Positive operators on two qubits: is (A + B)² ≥ A²?

X, Y, Z are Pauli matrices, and a string is a product of them. Show that A and B are nonnegative, and decide whether (A + B)² ≥ A², as it would be for numbers.
  (a) A = 4 + 3Z₁ − X₁Z₂; B = 5 − Z₂ − 4Z₁Z₂
  (b) A = 2 + Z₁ − X₁Z₂; B = 5 + 2Z₂ − 3Z₁Z₂
  (c) A = 3 + 2Z₁ − 2X₁Z₂; B = 5 + Z₂ − 4Z₁Z₂
  (d) A = 5 − 3Z₁ − 3X₁Z₂; B = 3 + Z₂ − 2Z₁Z₂

Bounds are rounded outwards (lower ones down, upper ones up).

(a) A sum Σ aP of mutually anticommuting strings squares to Σ a², so it is at least −√(Σ a²). Splitting the terms into such groups,
  3Z₁ − X₁Z₂ ≥ −√(9 + 1) = −√10
and A ≥ 4 − √10 ≥ 0.83. Likewise
  −Z₂ − 4Z₁Z₂ ≥ −5 (term by term)
and B ≥ 0. If A and B commuted, that would settle it. But AB − BA = −8iY₁.

Anticommuting pairs drop out of the symmetric product: AB + BA = 40 − 38Z₁Z₂ − 32Z₂ + 30Z₁ + 2X₁ − 10X₁Z₂, and B² = 42 + 8Z₁ − 10Z₂ − 40Z₁Z₂. The question is whether M = (A + B)² − A² = AB + BA + B² = 82 + 2H is nonnegative, where H = −39Z₁Z₂ − 21Z₂ + 19Z₁ + X₁ − 5X₁Z₂.

Take the state (unnormalized, with Z = 1 on ↑):
  7|↑↑⟩ + |↓↑⟩ on sites 1 and 2, with ⟨X₁⟩ = ⟨X₁Z₂⟩ = 7/25, ⟨Z₁⟩ = ⟨Z₁Z₂⟩ = 24/25, ⟨Z₂⟩ = 1
This gives ⟨H⟩ = −39·(24/25) − 21 + 19·(24/25) + 7/25 − 5·(7/25) = −41.32. Then ⟨M⟩ = 82 + 2·(−41.32) = −0.64, so the inequality is false. M's least eigenvalue (uncertified) is about −0.792.

(b) Grouping the terms,
  Z₁ − X₁Z₂ ≥ −√(1 + 1) = −√2
and A ≥ 2 − √2 ≥ 0.58. Likewise
  2Z₂ − 3Z₁Z₂ ≥ −5 (term by term)
and B ≥ 0. But AB − BA = −6iY₁.

Now AB + BA = 20 − 8Z₁Z₂ + 2Z₂ + 10Z₁ − 4X₁ − 10X₁Z₂, and B² = 38 − 12Z₁ + 20Z₂ − 30Z₁Z₂. The question is whether M = AB + BA + B² = 58 + 2H is nonnegative, where H = −19Z₁Z₂ + 11Z₂ − Z₁ − 2X₁ − 5X₁Z₂.

Take the state:
  |↑↓⟩ − 7|↓↓⟩ on sites 1 and 2, with ⟨X₁⟩ = −7/25, ⟨Z₁⟩ = −24/25, ⟨Z₂⟩ = −1, ⟨X₁Z₂⟩ = 7/25, ⟨Z₁Z₂⟩ = 24/25
This gives ⟨H⟩ = −19·(24/25) + 11·(−1) + 24/25 − 2·(−7/25) − 5·(7/25) = −29.12. Then ⟨M⟩ = 58 + 2·(−29.12) = −0.24, so the inequality is false. M's least eigenvalue is about −0.497.

(c) Grouping the terms,
  2Z₁ − 2X₁Z₂ ≥ −√(4 + 4) = −2√2
and A ≥ 3 − 2√2 ≥ 0.17. Likewise
  Z₂ − 4Z₁Z₂ ≥ −5 (term by term)
and B ≥ 0. But AB − BA = −16iY₁.

Now AB + BA = 30 − 20Z₁Z₂ − 10Z₂ + 20Z₁ − 4X₁ − 20X₁Z₂, and B² = 42 − 8Z₁ + 10Z₂ − 40Z₁Z₂. The question is whether M = AB + BA + B² = 72 + 4H is nonnegative, where H = −15Z₁Z₂ + 3Z₁ − X₁ − 5X₁Z₂.

Take the state:
  |↑↓⟩ − 7|↓↓⟩ on sites 1 and 2, with ⟨X₁⟩ = −7/25, ⟨Z₁⟩ = −24/25, ⟨X₁Z₂⟩ = 7/25, ⟨Z₁Z₂⟩ = 24/25
This gives ⟨H⟩ = −15·(24/25) + 3·(−24/25) + 7/25 − 5·(7/25) = −92/5 = −18.4. Then ⟨M⟩ = 72 + 4·(−18.4) = −1.6, so the inequality is false. M's least eigenvalue is about −1.756.

(d) Grouping the terms,
  −3Z₁ − 3X₁Z₂ ≥ −√(9 + 9) = −3√2
and A ≥ 5 − 3√2 ≥ 0.75. Likewise
  Z₂ − 2Z₁Z₂ ≥ −3 (term by term)
and B ≥ 0. But AB − BA = −12iY₁.

Now AB + BA = 30 − 26Z₁Z₂ + 22Z₂ − 18Z₁ − 6X₁ − 18X₁Z₂, and B² = 14 − 4Z₁ + 6Z₂ − 12Z₁Z₂. The question is whether M = AB + BA + B² = 44 + 2H is nonnegative, where H = −19Z₁Z₂ + 14Z₂ − 11Z₁ − 3X₁ − 9X₁Z₂.

Take the state:
  |↑↓⟩ − 3|↓↓⟩ on sites 1 and 2, with ⟨X₁⟩ = −3/5, ⟨Z₁⟩ = −4/5, ⟨Z₂⟩ = −1, ⟨X₁Z₂⟩ = 3/5, ⟨Z₁Z₂⟩ = 4/5
This gives ⟨H⟩ = −19·(4/5) + 14·(−1) − 11·(−4/5) − 3·(−3/5) − 9·(3/5) = −24. Then ⟨M⟩ = 44 + 2·(−24) = −4, so the inequality is false. M's least eigenvalue is about −4.000.